The lowest band of a two-dimensional electron in a reversing magnetic field

H = −∂²/∂x² + (−i∂/∂y − A(x))² + V(x) acts in the continuum plane. The field B = A′ is −1 for x < 0, 2 for 0 < x < 1, 0.5 for 1 < x < 1.5 and 1 for x > 1.5, and A(0) = 0. V is −0.5 for 0 < x < 1 and −0.5 for 1 < x < 1.5, and otherwise 0. Enclose E, the bottom of the spectrum.

Bounds are rounded outwards (lower ones down, upper ones up), and the least values of G and the parabolas' minima are rounded down. Gaps come from the printed numbers.

Here A = −x, 2x, ½x + 1.5 and x + 0.75 in turn. For ψ = e^(iky)f(x), the potential for f is (A − k)² + V, with lowest level E(k). The commutator of the two velocities gives H ≥ B + V ≥ −1. Keeping some kinetic energy, H ≥ −0.9975∂²/∂x² + 0.05B + V, a potential with steps −0.05, −0.4, −0.475 and 0.05 whose spectrum starts above −0.085.

From above, take f = 6 − x − x² on −3 < x < 2, and 0 elsewhere.
x | ∫f² | ∫f′² | ∫Af² | ∫A²f²
−3 to 0 | 711/10 | 21 | 1431/20 | 3564/35
0 to 1 | 811/30 | 13/3 | 709/30 | 3056/105
1 to 1.5 | 617/120 | 37/6 | 8303/768 | 244681/10752
1.5 to 2 | 107/120 | 61/6 | 4073/1920 | 135893/26880
The best k is ⟨A⟩ ≈ 1.03791, with energy 0.4000 + 1.5240 − 1.0773 − 0.1544 (the last from V), so E ≤ 0.693.

At k = 1, for any continuous F, expanding ∫(f′ + Ff)² ≥ 0 bounds E(k) by the least of G = F′ − F² + (A − 1)² + V.
x | F | G | least
below −2 | 0.6 + 0.9x | 1.54 + 0.92x + 0.19x² | 0.426
−2 to −1.75 | 0.56 + 0.88x | 1.5664 + 1.0144x + 0.2256x² | 0.440
−1.75 to −1.5 | 0.49 + 0.84x | 1.5999 + 1.1768x + 0.2944x² | 0.442
−1.5 to −1.25 | 0.37 + 0.76x | 1.6231 + 1.4376x + 0.4224x² | 0.417
−1.25 to −1 | 0.32 + 0.72x | 1.6176 + 1.5392x + 0.4816x² | 0.446
−1 to −0.75 | 0.2 + 0.6x | 1.56 + 1.76x + 0.64x² | 0.440
−0.75 to −0.5 | 0.08 + 0.44x | 1.4336 + 1.9296x + 0.8064x² | 0.440
−0.5 to −0.25 | −0.04 + 0.2x | 1.1984 + 2.016x + 0.96x² | 0.430
−0.25 to 0 | −0.12 − 0.12x | 0.8656 + 1.9712x + 0.9856x² | 0.434
0 to 0.25 | −0.12 + 0.68x | 1.1656 − 3.8368x + 3.5376x² | 0.427
0.25 to 0.5 | −0.2 + x | 1.46 − 3.6x + 3x² | 0.410
0.5 to 0.75 | −0.22 + 1.04x | 1.4916 − 3.5424x + 2.9184x² | 0.416
0.75 to 1 | −0.19 + x | 1.4639 − 3.62x + 3x² | 0.436
1 to 1.25 | 0.21 + 0.6x | 0.3059 + 0.248x − 0.11x² | 0.443
1.25 to 1.5 | 0.21 + 0.6x | 0.3059 + 0.248x − 0.11x² | 0.430
above 1.5 | −0.39 + x | 0.9104 + 0.28x | 1.330
So E(1) ≥ 0.410, against an uncertified estimate of 0.571.

Outside −2.5 ≤ k ≤ 4.75, |A − k| ≥ 2.5 for 0 ≤ x ≤ 1.5. Any zero of A − k then has 2.5 magnetic lengths of uniform field on each side. Cut out with Neumann ends, that oscillator starts above 0.98|B|, and the potential is higher everywhere else, so E(k) ≥ 0.98. In between, E(k) − k² is a minimum of functions linear in k, so it's concave and lies above its chords. Fine step potentials bound E(k) at each node:
k | E(k) ≥ | parabola below E back to the last node (rounded) | its minimum
−2.5 | 10.084 | – | –
0.3 | 0.838 | k² − 1.1021k + 1.0786 | 0.838 at 0.3
0.8 | 0.585 | k² − 1.6060k + 1.2298 | 0.585 at 0.8
1 | 0.571 | k² − 1.8700k + 1.4410 | 0.566 at 0.94
1.1 | 0.578 | k² − 2.0300k + 1.6010 | 0.570 at 1.02
1.4 | 0.641 | k² − 2.2900k + 1.8870 | 0.575 at 1.15
2 | 0.785 | k² − 3.1600k + 3.1050 | 0.608 at 1.58
2.6 | 0.840 | k² − 4.5083k + 5.8017 | 0.720 at 2.25
3.3 | 0.944 | k² − 5.75143k + 9.03371 | 0.763 at 2.88
4 | 0.993 | k² − 7.2300k + 13.9130 | 0.844 at 3.62
4.75 | 0.999 | k² − 8.7420k + 19.9610 | 0.855 at 4.37
The weakest stretch, 0.8 to 1, gives E ≥ 0.566.

Finite elements at k = 0.967 give E ≤ 0.57090. Adding nodes where the bound is weakest, with each E(k) bounded to five places:
nodes | weakest k | lower | gap/max abs(B) | seconds
2 | 1.75 | −8.0 | 4.3 | 0.8
4 | 0.78 | −0.7 | 0.64 | 1
7 | 2.59 | 0.43 | 0.070 | 2
11 | 0.93 | 0.5671 | 0.0019 | 4
14 | 0.98 | 0.57077 | 6.5e-5 | 4
With 14 nodes, the parabolas stay above the unrounded upper bound outside [0.93, 1], so any minimizing k lies there.

At k = 0.967, ⟨x⟩ ≈ −0.23, ⟨(A − k)²⟩ ≈ 0.436 and E″ ≈ 0.97, and the regions hold 0.58217, 0.33890, 0.06027 and 0.01866 of the state (uncertified). The band dips at least 0.429 below the bulk Landau level 1.